A rational local energy for a Hulthén potential with exponential terms

A particle in three dimensions has H = −∇² + V with V = −6/(e^r − 1) + 16e^(−r) − 16e^(−2r) (ħ²/2m = 1). E₀ is its lowest energy. Bound E₀ by Barta's inequality, with a polynomial factor in the positive function, and by a trial state.

Bounds are rounded outwards (lower ones down, upper ones up). Gaps and percentages come from the rounded numbers as printed.

The ground state has no node, so work among s states. On u = rψ, with u(0) = 0, H acts as −u″ + Vu. Put z = 1 − e^(−r) ∈ (0, 1), so that z′ = 1 − z and V = −6/z + 6 + 16z − 16z².

If u > 0 and U = Hu/u, the energy of any gu is ∫u²(g′² + Ug²), so E₀ ≥ inf U.

Take u = φ = z e^(−5r/2). Then
  u′/φ = 1/z − 7/2
  u″/φ = 49/4 − 6/z
  U = −25/4 + 16z − 16z²
  U + 25/4 = 16z − 16z² = 16z(1 − z) ≥ 0
so E₀ ≥ −25/4 = −6.25.

Take u = (1 − 5z/6)φ with φ = z e^(−11r/6). Then
  u′/φ = 1/z − 9/2 + 115z/36
  u″/φ = −19/(3z) + 689/36 − 2645z/216
  U = (1/(3z) − 293/36 + 5021z/216 − 88z²/3 + 40z³/3)/(1 − 5z/6)
  z(6 − 5z)(U + 11/3) = 2 − 161z/6 + 4361z²/36 − 176z³ + 80z⁴ = 80(z² − 11z/10 + 3/20)² + (61/180)(z − 39/61)² + 15/244 ≥ 0
so E₀ ≥ −11/3 > −3.67.

Take u = (1 − 13z/12 + 5z²/24)φ with φ = z e^(−7r/4). It is positive, as 1 − 13z/12 + 5z²/24 = (1 − z)(7/8 − 5z/24) + 1/8. Then
  u′/φ = 1/z − 59/12 + 75z/16 − 95z²/96
  u″/φ = −20/(3z) + 1099/48 − 1315z/64 + 1805z²/384
  U = (2/(3z) − 499/48 + 1843z/64 − 14125z²/384 + 62z³/3 − 10z⁴/3)/(1 − 13z/12 + 5z²/24)
  z(4 − z)(6 − 5z)(U + 41/12) = 16 − 335z/2 + 14455z²/24 − 41555z³/48 + 496z⁴ − 80z⁵ = (z − 11/12)²[(z − 1/4)²(880/3 − 80z) + 16(z − 307/1536)² + 389/442368] + 7103/124416 + 2093z/20736 ≥ 0
so E₀ ≥ −41/12 > −3.42.

Upper bound. The mean energy of any trial state is at least E₀. The state u = z e^(−ar) has ⟨zⁿ⁺¹⟩/⟨zⁿ⟩ = (n + 3)/(2a + n + 3), and kinetic energy a(a + 1). So ⟨H⟩ = a(a + 1) − 6(a + 1) + 6 + 48/(2a + 3) − 96/((a + 2)(2a + 3)), which has a minimum near a = 2.63, and a = 8/3 gives E₀ ≤ 88/9 − 22 + 6 + 144/25 − 432/175 = −4616/1575 < −2.93.

So −3.42 ≤ E₀ ≤ −2.93, a gap of 17% of the binding energy. Numerically (uncertified) E₀ ≈ −2.937. On the same scale the lower bounds −6.25, −3.67 and −3.42 miss it by 113%, 25% and 16%, and the upper by 0.24%.